Two electrons in He₆¹⁰⁺, with neighbouring nuclei 0.4 bohr apart

Nuclei of charges 2, 2, 2, 2, 2 and 2 are fixed in order round a regular hexagon of side 0.4 bohr. In atomic units and in the continuum, an electron has h = −∇²/2 − Σ Zₖ/rₖ. Bound the lowest level E of H = h₁ + h₂ + 1/r₁₂.

Final and intermediate bounds are rounded outwards (lower ones down, upper ones up). Gaps come from the printed bounds.

1. The united atom. Sharing the kinetic energy and the repulsion as 1/6, 1/6, 1/6, 1/6, 1/6, 1/6 makes H an average of ions of charge 12. Their bare ground state has ⟨r₁₂⟩ = 35/192, so Bazley's projection gives E ≥ −144 + min(192/35, 54) = −4848/35 ≥ −138.52.

2. The two lowest levels e₁ and e₂ of h. With K = (κ² − ∇²)/2, each 1/rₖ is K/κ on e^(−κrₖ) and at most K/(2κ) on its K-orthogonal complement (Coulomb Sturmians). In K's inner product their normalized overlap is S = (1 + κd)e^(−κd) at distance d. So h's nth level is at least −κ²/2 if Σ Zₖ + λₙ ≤ 2κ, where λₙ is the nth largest eigenvalue of SₖₗZₗ.
At κ = 7.49, S is at most 0.1998 (d = 0.4), 0.0346 (d = 0.4√3) and 0.0175 (d = 0.8), and λ₁ is at most the largest row sum:
nuclei 1, 2, 3, 4, 5 and 6: 2 + 4·0.1998 + 4·0.0346 + 2·0.0175 ≤ 2.973
As 12 + 2.973 ≤ 2·7.49, e₁ ≥ −7.49²/2 ≥ −28.06.
At κ = 7.33, S, rounded up by less than 0.001, is 0.210, 0.038 and 0.020, and by interlacing λ₂ is at most the largest absolute row sum after subtracting 0.209 from every S:
nuclei 1, 2, 3, 4, 5 and 6: 2·0.791 + 4·0.001 + 4·0.172 + 2·0.19 = 2.654
As 12 + 2.654 ≤ 2·7.33, e₂ ≥ −26.87. Without repulsion, E ≥ −2·28.06 = −56.12.

3. Projecting on the unknown orbital. With Δ = e₂ − e₁, the dipole sum rule limits each coordinate's variance in h's ground state to 1/(2Δ), so ⟨r₁₂⟩ ≤ √(3/Δ) for two electrons in it. Bazley's bound 2e₁ + min(√(Δ/3), Δ) rises with both levels, so their lower bounds may stand in.
E ≥ −2·28.06 + min(√(1.19/3), 1.19) ≥ −55.50.

4. A trial state. Put both electrons in (1 + s)e^(−s) at the centre of charge, with s = 4.8r. Its kinetic energy is (3/14)·4.8², its self-repulsion is (5373/12544)·4.8, and its potential is 4.8·v(s), with v = 1/s − (1/s + 19/14 + 5s/7 + s²/7)e^(−2s).
Charge 12 at distance 0.4: s = 1.92 and v ≥ 0.43967.
So E ≤ (3/7)·4.8² − 9.6·(12·0.43967) + (5373/12544)·4.8 ≤ −38.71.

Result: −55.50 ≤ E ≤ −38.71. Relative to the trial state's total binding, 38.71, the gaps are 258% (united atom), 45.0% (no repulsion) and 43.4% (sum rule). A Gaussian basis gives e₁ ≈ −21.44 and e₂ ≈ −15.17 (uncertified), with which step 3 would give −41.43.